A local energy with a node for a three-term power-law potential on the half-line

(a) A particle on the half-line x > 0, with ψ(0) = 0, has H = −d²/dx² + V with V = x/4 − 10/x + 2/x² (ħ²/2m = 1). E₀ < E₁ < … are its levels. Bound the excited level E₁.
(b) As in (a), with V = 4x − 10/x + 2/x².
(c) As in (a), with V = 9x − 10/x + 2/x².

Bounds are rounded outwards (lower ones down, upper ones up). Gaps and percentages come from the rounded numbers as printed.

(a) Writing ψ = xf(x) makes f a radial function in 3 dimensions, with ∇²f = f″ + 2f′/x and weight x².

Let ξ = P exp(−∫W dx) have one node in x > 0. States that vanish at ξ's node form a subspace of codimension one, on which Barta's argument works on each side, so E₁ ≥ inf U with U = Hξ/ξ = V + div W − W² + (2WP′ − ∇²P)/P and div W = W′ + 2W/x. W is chosen to cancel the pole, and primes mean d/dx.

Take P = x − 1/2 and W = 2. Then
  2WP′ − ∇²P = 4 − 2/x = (4/x)(x − 1/2)
  V + div W − W² = x/4 − 4 − 6/x + 2/x²
  U = x/4 − 4 − 2/x + 2/x²
  x²(U + 33/8) = x³/4 + x²/8 − 2x + 2 = (x − 3/2)²(x/4 + 7/8) + x/16 + 1/32 ≥ 0
so E₁ ≥ −33/8 = −4.125.

Take P = x − 11/10 and W = 9/5 − 49/(50x). Then
  2WP′ − ∇²P = 18/5 − 99/(25x) = (18/(5x))(x − 11/10)
  V + div W − W² = x/4 − 81/25 − 359/(125x) + 149/(2500x²)
  U = x/4 − 81/25 + 91/(125x) + 149/(2500x²)
  x²(U + 19/8) = x³/4 − 173x²/200 + 91x/125 + 149/2500 = (1/4)x(x − 9/5)² + (7/200)(x − 41/35)² + 81/7000 ≥ 0
so E₁ ≥ −19/8 = −2.375.

Upper bound. The eigenvalues of H on any two-dimensional subspace, its Ritz values, lie above E₀ and E₁ in turn. Take φ = x e^(−7x/4) and the orthogonal χ = (x − 10/7)φ. Matrix elements are taken as (g, Hh) = ∫(g′h′ + Vgh). Averaging over the normalized φ², ⟨xⁿ⁺¹⟩/⟨xⁿ⟩ = 2(n + 5)/7, so ⟨1/x²⟩ = 49/48, ⟨1/x⟩ = 7/8, ⟨x⟩ = 10/7, ⟨x²⟩ = 120/49 and ⟨x³⟩ = 240/49. Then
  (φ, Hφ) = ⟨x/4 + 49/16 − 27/(2x) + 3/x²⟩ = 5/14 + 49/16 − 189/16 + 49/16 = −597/112
  (φ, Hχ) = ⟨x²/4 + 303x/112 − 157/8 + 163/(7x) − 30/(7x²)⟩ = 30/49 + 1515/392 − 157/8 + 163/8 − 35/8 = 167/196
  (χ, Hχ) = ⟨x³/4 + 263x²/112 − 4947x/196 + 1563/28 − 1910/(49x) + 300/(49x²)⟩ = 60/49 + 3945/686 − 24735/686 + 1563/28 − 955/28 + 25/4 = −219/196
  ‖χ‖² = ⟨x² − 20x/7 + 100/49⟩ = 120/49 − 200/49 + 100/49 = 20/49
The Ritz values solve (E + 597/112)(E + 219/80) = 27889/15680, so E₀ ≤ −2259/560 − √((363/280)² + 27889/15680) < −5.8938 and E₁ ≤ −2259/560 + √((363/280)² + 27889/15680) < −2.1739.

So −2.3750 ≤ E₁ ≤ −2.1739, a gap of 5.3% of the spacing E₁ − E₀ (3.82). Numerically (uncertified) E₁ ≈ −2.18086. On the same scale the lower bounds −4.1250 and −2.3750 miss it by 51% and 5.1%, and the upper by 0.18%.

(b) Take P = x − 1/2 and W = 2. Then
  2WP′ − ∇²P = 4 − 2/x = (4/x)(x − 1/2)
  V + div W − W² = 4x − 4 − 6/x + 2/x²
  U = 4x − 4 − 2/x + 2/x²
  x²(U + 1/5) = 4x³ − 19x²/5 − 2x + 2 = (x − 5/6)²(4x + 43/15) + 1/108 ≥ 0
so E₁ ≥ −1/5 = −0.2.

Take P = x − 2/3 and W = 3 − 1/x. Then
  2WP′ − ∇²P = 6 − 4/x = (6/x)(x − 2/3)
  V + div W − W² = 4x − 9 + 2/x
  U = 4x − 9 + 8/x
  x(U − 11/5) = 4x² − 56x/5 + 8 = 4(x − 7/5)² + 4/25 ≥ 0
so E₁ ≥ 11/5 = 2.2.

Upper bound. Take φ = x^(3/2) e^(−3x) and the orthogonal χ = (x − 1)φ. Averaging over the normalized φ², ⟨xⁿ⁺¹⟩/⟨xⁿ⟩ = (n + 6)/6, so ⟨1/x²⟩ = 9/5, ⟨1/x⟩ = 6/5, ⟨x⟩ = 1, ⟨x²⟩ = 7/6 and ⟨x³⟩ = 14/9. Then
  (φ, Hφ) = ⟨4x + 9 − 19/x + 17/(4x²)⟩ = 4 + 9 − 114/5 + 153/20 = −43/20
  (φ, Hχ) = ⟨4x² + 5x − 31 + 99/(4x) − 17/(4x²)⟩ = 14/3 + 5 − 31 + 297/10 − 153/20 = 43/60
  (χ, Hχ) = ⟨4x³ + x² − 39x + 245/4 − 61/(2x) + 17/(4x²)⟩ = 56/9 + 7/6 − 39 + 245/4 − 183/5 + 153/20 = 31/45
  ‖χ‖² = ⟨x² − 2x + 1⟩ = 7/6 − 2 + 1 = 1/6
The Ritz values solve (E + 43/20)(E − 62/15) = 1849/600, so E₀ ≤ 119/120 − √((377/120)² + 1849/600) < −2.607 and E₁ ≤ 119/120 + √((377/120)² + 1849/600) < 4.591.

So 2.200 ≤ E₁ ≤ 4.591, a gap of 33% of the spacing E₁ − E₀ (7.22). Numerically (uncertified) E₁ ≈ 4.5009. On the same scale the lower bounds −0.200 and 2.200 miss it by 65% and 32%, and the upper by 1.2%.

(c) Take P = x − 1/2 and W = 2. Then
  2WP′ − ∇²P = 4 − 2/x = (4/x)(x − 1/2)
  V + div W − W² = 9x − 4 − 6/x + 2/x²
  U = 9x − 4 − 2/x + 2/x²
  x²(U − 7/2) = 9x³ − 15x²/2 − 2x + 2 = (x − 2/3)²(9x + 9/2) ≥ 0
so E₁ ≥ 7/2 = 3.5.

Take P = x − 2/3 and W = 3 − 1/x. Then
  2WP′ − ∇²P = 6 − 4/x = (6/x)(x − 2/3)
  V + div W − W² = 9x − 9 + 2/x
  U = 9x − 9 + 8/x
  x(U − 63/8) = 9x² − 135x/8 + 8 = 9(x − 15/16)² + 23/256 ≥ 0
so E₁ ≥ 63/8 > 7.87.

Upper bound. Take φ = x² e^(−4x) and the orthogonal χ = (x − 7/8)φ. Averaging over the normalized φ², ⟨xⁿ⁺¹⟩/⟨xⁿ⟩ = (n + 7)/8, so ⟨1/x²⟩ = 32/15, ⟨1/x⟩ = 4/3, ⟨x⟩ = 7/8, ⟨x²⟩ = 7/8 and ⟨x³⟩ = 63/64. Then
  (φ, Hφ) = ⟨9x + 16 − 26/x + 6/x²⟩ = 63/8 + 16 − 104/3 + 64/5 = 241/120
  (φ, Hχ) = ⟨9x² + 65x/8 − 44 + 123/(4x) − 21/(4x²)⟩ = 63/8 + 455/64 − 44 + 41 − 56/5 = 251/320
  (χ, Hχ) = ⟨9x³ + x²/4 − 3527x/64 + 303/4 − 1085/(32x) + 147/(32x²)⟩ = 567/64 + 7/32 − 24689/512 + 303/4 − 1085/24 + 49/5 = 9209/7680
  ‖χ‖² = ⟨x² − 7x/4 + 49/64⟩ = 7/8 − 49/32 + 49/64 = 7/64
The Ritz values solve (E − 241/120)(E − 9209/840) = 63001/11200, so E₀ ≤ 227/35 − √((3761/840)² + 63001/11200) < 1.42 and E₁ ≤ 227/35 + √((3761/840)² + 63001/11200) < 11.56.

So 7.87 ≤ E₁ ≤ 11.56, a gap of 36% of the spacing E₁ − E₀ (10.3). Numerically (uncertified) E₁ ≈ 11.335. On the same scale the lower bounds 3.50 and 7.87 miss it by 76% and 34%, and the upper by 2.2%.